The hyperfine ground state of an organic radical with 15 nuclei

A spin 1/2, S₁, has H = Σ A S₁·I (model values, MHz) with 1 × ¹⁴N (I = 1, A = 30), 3 × ²H (I = 1, A = 8), 2 × ¹⁹F (I = 1/2, A = −3), 6 × ¹⁹F (I = 1/2, A = −5) and 3 × ²H (I = 1, A = −24). Bound the lowest energy E₀.

Bounds are rounded outwards (lower ones down, upper ones up), term by term in the sums for δ and for the coupled state. Errors come from the printed bounds.

E₀ is at least the sum of the minima of H's parts, and for spins a ≤ b a dot product lies between −a(b+1) and ab. Nucleus by nucleus, E₀ ≥ −30×(1/2)×(1 + 1) − 3×8×(1/2)×(1 + 1) − 2×3×(1/2)×(1/2) − 6×5×(1/2)×(1/2) − 3×24×(1/2)×1 = −99.

Call the groups' total spins S₂ to S₆. A star of bonds has no sign problem, so by Perron–Frobenius the ground state has each at its largest size, K = 1 for S₂, 3×1 = 3 for S₃, 2×1/2 = 1 for S₄, 6×1/2 = 3 for S₅ and 3×1 = 3 for S₆. Lieb–Mattis gives its total spin, S = |1 + 3 − 1 − 3 − 3 − 1/2| = 7/2. The collinear state gives E₀ ≤ −(1/2)×(30×1 + 8×3 + 3×1 + 5×3 + 24×3) = −72, and group by group E₀ ≥ −30×(1/2)×(1 + 1) − 8×(1/2)×(3 + 1) − 3×(1/2)×1 − 5×(1/2)×3 − 24×(1/2)×3 = −91.

Slice the couplings into nested layers, each with one coupling to a sum of spins S(…):
  22 S₁·S₂ ≥ −22×(1/2)×(1 + 1) = −22
  8 S₁·S(2,3) ≥ −8×(1/2)×(4 + 1) = −20
  −3 S₁·S₄ ≥ −3×(1/2)×1 = −1.5
  −5 S₁·S₅ ≥ −5×(1/2)×3 = −7.5
  −24 S₁·S₆ ≥ −24×(1/2)×3 = −36
So E₀ ≥ −87.

The negative couplings give at least −45, and the positive ones can be treated better. For spin 1/2 and A > 0 the ground state has every group up and the central spin down, mixed with single flip-flops. Its energy is −ΣAK/2 − δ, where the secular equation reads δ = Σ A²K/(2ΣAK + 2δ − A). Here 2ΣAK = 108 and A²K = 30²×1 = 900, 8²×3 = 192. The right side falls with δ, so upper and lower bounds alternate, starting from half the largest A:
  δ ≤ 15 gives δ ≥ 900/108 + 192/130 ≥ 8.333 + 1.476 = 9.809
  δ ≥ 9.809 gives δ ≤ 900/97.618 + 192/119.618 ≤ 9.22 + 1.61 = 10.83
  δ ≤ 10.83 gives δ ≥ 900/99.66 + 192/121.66 ≥ 9.03 + 1.578 = 10.608
  δ ≥ 10.608 gives δ ≤ 900/99.216 + 192/121.216 ≤ 9.072 + 1.584 = 10.656
So E₀ ≥ −45 − (108/4 + 10.656) = −82.656.

From above, couple spins of sizes a and b to c (a ⊗ b → c), step by step. In a coupled state Sᵢ acts as gᵢS(X) (projection theorem), with g = 1 at first. Joining X to Y adds the energy G times the product S(X)·S(Y), where G = Σ A gᵢgⱼ over the bonds between them:
  Align S(1,6) to 7/2: g = 1/7 for spin 1/2 and 6/7 for spin 3, inner bonds −24×1.5 = −36.
  S(1,6) with S₂, 7/2 ⊗ 1 → 5/2: product (8.75 − 15.75 − 2)/2 = −4.5, G = 30×(1/7) = 30/7, energy −135/7; g scales by (15.75 − 4.5)/8.75 = 9/7 and −2/7.
  S(1,2,6) with S₅, 5/2 ⊗ 3 → 11/2: product (35.75 − 8.75 − 12)/2 = 7.5, G = −5×(9/49) = −45/49, energy −675/98; g scales by (8.75 + 7.5)/35.75 = 5/11 and 6/11.
  S(1,2,5,6) with S₃, 11/2 ⊗ 3 → 5/2: product (8.75 − 35.75 − 12)/2 = −19.5, G = 8×(45/539) = 360/539, energy −7020/539; g scales by (35.75 − 19.5)/8.75 = 13/7 and −6/7.
  S(1,2,3,5,6) with S₄, 5/2 ⊗ 1 → 7/2: product (15.75 − 8.75 − 2)/2 = 2.5, G = −3×(585/3773) < −0.46514, energy < −1.1628.
So E₀ ≤ −36 − 135/7 − 675/98 − 7020/539 − 1.1628 < −76.360, with S = 7/2.

Diagonalizing 435 states certifies −78.659 ≤ E₀ ≤ −78.658 MHz. Measured from the upper end, and relative to the 6.658 that it gains below the collinear state, the errors are 306% for nuclei, 185% for groups, 125% for layers, 60% for δ and 35% for the coupled state. At total Sᶻ = 7/2, ⟨Sᶻ⟩ ≈ 0.364 for S₁, −0.714 for S₂, −2.273 for S₃, 0.949 for S₄, 2.744 for S₅ and 2.430 for S₆.